Two strictly correlated electrons in a triple dot

In the continuous plane, the density ρ is a sum of normalized Gaussians ∝ exp(−a|r − R|²) with centres R on the z axis: weight 0.8 with a = 1 at z = 0, weight 0.4 with a = 2 at z = 3 and weight 0.8 with a = 4 at z = 7. At distance d the two electrons repel with 1/d. V is the least mean repulsion of any plan, a joint distribution of their positions with density ρ.

Bounds on V are rounded outwards (lower ones down, upper ones up). Percentages come from the printed numbers.

Let s be the distance from the z axis. Each electron has ⟨z⟩ = 3.4, a variance of 10.14 in z, and ⟨s²⟩ = 0.3000. The mean d² is at most 4(10.14 + 0.3000), which would need a fixed centre of mass. As 1/d is falling and convex in d², V ≥ 0.1547, which misses by 12% of V (in percentages, the best upper bound below stands for V). Independent electrons would repel by 0.815 (uncertified).

Putting them on opposite sides of the axis keeps ρ and maximizes d² = (z − z′)² + (s + s′)², which leaves a transport problem in the half-plane of (z, s). On a mesh, a plan that pairs cells gives an upper bound. A bilinear Kantorovich potential with u(r) + u(r′) ≤ 1/d everywhere gives V ≥ ∫ρu. Both allow for the curvature of 1/d, at most 2/d³, inside the cells, and for the density beyond the mesh.
cells | V ≥ | V ≤ | gap/V | time
18×6 | 0.1692 | 0.1769 | 4.4% | 0.2 s
30×10 | 0.17473 | 0.17631 | 0.90% | 0.5 s
48×16 | 0.17555 | 0.17605 | 0.28% | 3 s
72×24 | 0.175742 | 0.175985 | 0.14% | 78 s
108×36 | 0.175816 | 0.175946 | 0.074% | 1200 s

Moving the dots, with their shapes fixed (72×24 cells):
centres | V ≥ | V ≤
0, 0.75, 1.75 | 0.5185 | 0.5202
0, 1.5, 3.5 | 0.3172 | 0.3179
0, 4.5, 10.5 | 0.1220 | 0.1223

The rest is uncertified, from the finest mesh. For an electron at a given z, the table has the density per unit length, the mean number to its left, its partner's mean position and distance, u on and off the axis, and half the Hartree potential on the axis, which an independent partner would give. Only the potentials' slopes are comparable.
z | per length | number to the left | partner's z | distance | u, s = 0 | u, s = 0.4 | ½v_H
−1 | 0.17 | 0.06 | 3.3 | 4.4 | 0.059 | 0.057 | 0.56
0 | 0.45 | 0.40 | 6.6 | 6.7 | 0.090 | 0.090 | 0.83
1 | 0.17 | 0.74 | 7.1 | 6.2 | 0.114 | 0.113 | 0.63
2 | 0.05 | 0.81 | 7.2 | 5.3 | 0.144 | 0.143 | 0.53
3 | 0.32 | 1.00 | 3.4 | 4.8 | 0.185 | 0.183 | 0.74
4 | 0.04 | 1.19 | −0.6 | 4.7 | 0.138 | 0.137 | 0.47
5 | 0.0001 | 1.20 | −0.5 | 5.6 | 0.100 | 0.099 | 0.39
6 | 0.02 | 1.20 | −0.5 | 6.6 | 0.074 | 0.073 | 0.57
7 | 0.90 | 1.60 | 0.5 | 6.6 | 0.052 | 0.052 | 1.53

The plan has a correlation coefficient of −0.69 along the axis and −0.85 across it. Its mean d² is 35.408, against the limit of 41.8, and d has mean 5.8666 and spread 1.0. With 1.20 electrons below z = 5, both lie on one side of it with probability 0.20; the least possible is 0.20, and independence gives 0.52.